Envelope bounds from Coulomb and oscillator tangents

(a) A particle in three dimensions has H = −∇² + V with V = r/2 − 2/(r + 4) (ħ²/2m = 1). E(n, ℓ) is the level with n radial nodes and angular momentum ℓ. Enclose E(0, 8), E(1, 0) and E(2, 1).
(b) As in (a), with V = 4r − 2/(r + 4).
(c) As in (a), with V = 8r − 2/(r + 4).

Bounds are rounded outwards (lower ones down, upper ones up). Percentage gaps come from the rounded numbers as printed.

(a) Here V′ = 1/2 + 2/(r + 4)², and
  (r²V′)′ = 16r/(r + 4)³ + r ≥ 0
  (V′/r)′ = −2(3r + 4)/(r²(r + 4)³) − 1/(2r²) ≤ 0
So V is convex in −1/r and concave in r². It lies above each tangent A − Z/r, with levels A − Z²/(2n + 2ℓ + 2)², and below each tangent B + ω²r², with levels B + ω(4n + 2ℓ + 3).

E(0, 8). The best Coulomb contact solves r³V′ = 162, near r = 6.79. At r = 20/3, Z = r²V′ = 6625/288 and A = V + rV′ = 2533/384, so E ≥ 2533/384 − (6625/5184)² > 4.963. For the oscillator r³V′ = 361/2 near 7.04. At r = 7, ω² = V′/(2r) = 125/3388 and B = V − rV′/2 = 731/484, so E ≤ 731/484 + 19√(125/3388) < 5.160.

E(1, 0). The best Coulomb contact solves r³V′ = 8, near r = 2.44. At r = 5/2, Z = r²V′ = 4625/1352 and A = V + rV′ = 781/338, so E ≥ 781/338 − (4625/5408)² > 1.579. For the oscillator r³V′ = 49/2 near 3.58. At r = 4, ω² = V′/(2r) = 17/256 and B = V − rV′/2 = 11/16, so E ≤ 11/16 + 7√(17/256) = 11/16 + 7√17/16 < 2.492.

E(2, 1). The best Coulomb contact solves r³V′ = 32, near r = 3.92. At r = 4, Z = r²V′ = 17/2 and A = V + rV′ = 31/8, so E ≥ 31/8 − (17/16)² = 703/256 > 2.746. For the oscillator r³V′ = 169/2 near 5.45. At r = 5, ω² = V′/(2r) = 17/324 and B = V − rV′/2 = 313/324, so E ≤ 313/324 + 13√(17/324) < 3.944.

The bounds, and their gap as a share of the state's kinetic energy, are
level | lower | upper | numerical (uncertified) | kinetic energy (uncertified) | gap
E(0, 8) | 4.963 | 5.160 | 5.1067 | 1.80 | 11%
E(1, 0) | 1.579 | 2.492 | 2.2911 | 0.897 | 102%
E(2, 1) | 2.746 | 3.944 | 3.6761 | 1.34 | 89%

(b) Here V′ = 4 + 2/(r + 4)², and
  (r²V′)′ = 16r/(r + 4)³ + 8r ≥ 0
  (V′/r)′ = −2(3r + 4)/(r²(r + 4)³) − 4/r² ≤ 0
So V is convex in −1/r and concave in r².

E(0, 8). The best Coulomb contact solves r³V′ = 162, near r = 3.42. At r = 7/2, Z = r²V′ = 11123/225 and A = V + rV′ = 6268/225, so E ≥ 6268/225 − (11123/4050)² > 20.31. For the oscillator r³V′ = 361/2 near 3.55. At r = 7/2, ω² = V′/(2r) = 908/1575 and B = V − rV′/2 = 1501/225, so E ≤ 1501/225 + 19√(908/1575) < 21.10.

E(1, 0). The best Coulomb contact solves r³V′ = 8, near r = 1.25. At r = 4/3, Z = r²V′ = 521/72 and A = V + rV′ = 997/96, so E ≥ 997/96 − (521/288)² > 7.11. For the oscillator r³V′ = 49/2 near 1.82. At r = 2, ω² = V′/(2r) = 73/72 and B = V − rV′/2 = 65/18, so E ≤ 65/18 + 7√(73/72) = 65/18 + 7√146/12 < 10.66.

E(2, 1). The best Coulomb contact solves r³V′ = 32, near r = 1.99. At r = 2, Z = r²V′ = 146/9 and A = V + rV′ = 142/9, so E ≥ 142/9 − (73/36)² = 15119/1296 > 11.66. For the oscillator r³V′ = 169/2 near 2.75. At r = 3, ω² = V′/(2r) = 33/49 and B = V − rV′/2 = 277/49, so E ≤ 277/49 + 13√(33/49) = 277/49 + 13√33/7 < 16.33.

The bounds, and their gap as a share of the state's kinetic energy, are
level | lower | upper | numerical (uncertified) | kinetic energy (uncertified) | gap
E(0, 8) | 20.31 | 21.10 | 20.894 | 7.10 | 11%
E(1, 0) | 7.11 | 10.66 | 9.944 | 3.47 | 102%
E(2, 1) | 11.66 | 16.33 | 15.329 | 5.25 | 89%

(c) Here V′ = 8 + 2/(r + 4)², and
  (r²V′)′ = 16r/(r + 4)³ + 16r ≥ 0
  (V′/r)′ = −2(3r + 4)/(r²(r + 4)³) − 8/r² ≤ 0
So V is convex in −1/r and concave in r².

E(0, 8). The best Coulomb contact solves r³V′ = 162, near r = 2.72. At r = 8/3, Z = r²V′ = 12872/225 and A = V + rV′ = 6373/150, so E ≥ 6373/150 − (6436/2025)² > 32.38. For the oscillator r³V′ = 361/2 near 2.82. At r = 11/4, ω² = V′/(2r) = 11728/8019 and B = V − rV′/2 = 7759/729, so E ≤ 7759/729 + 19√(11728/8019) < 33.63.

E(1, 0). The best Coulomb contact solves r³V′ = 8, near r = 0.997. At r = 1, Z = r²V′ = 202/25 and A = V + rV′ = 392/25, so E ≥ 392/25 − (101/50)² = 28999/2500 > 11.59. For the oscillator r³V′ = 49/2 near 1.45. At r = 3/2, ω² = V′/(2r) = 976/363 and B = V − rV′/2 = 676/121, so E ≤ 676/121 + 7√(976/363) < 17.07.

E(2, 1). The best Coulomb contact solves r³V′ = 32, near r = 1.58. At r = 3/2, Z = r²V′ = 2196/121 and A = V + rV′ = 2872/121, so E ≥ 2872/121 − (549/242)² > 18.58. For the oscillator r³V′ = 169/2 near 2.19. At r = 2, ω² = V′/(2r) = 145/72 and B = V − rV′/2 = 137/18, so E ≤ 137/18 + 13√(145/72) < 26.06.

The bounds, and their gap as a share of the state's kinetic energy, are
level | lower | upper | numerical (uncertified) | kinetic energy (uncertified) | gap
E(0, 8) | 32.38 | 33.63 | 33.297 | 11.2 | 11%
E(1, 0) | 11.59 | 17.07 | 15.974 | 5.48 | 100%
E(2, 1) | 18.58 | 26.06 | 24.493 | 8.31 | 90%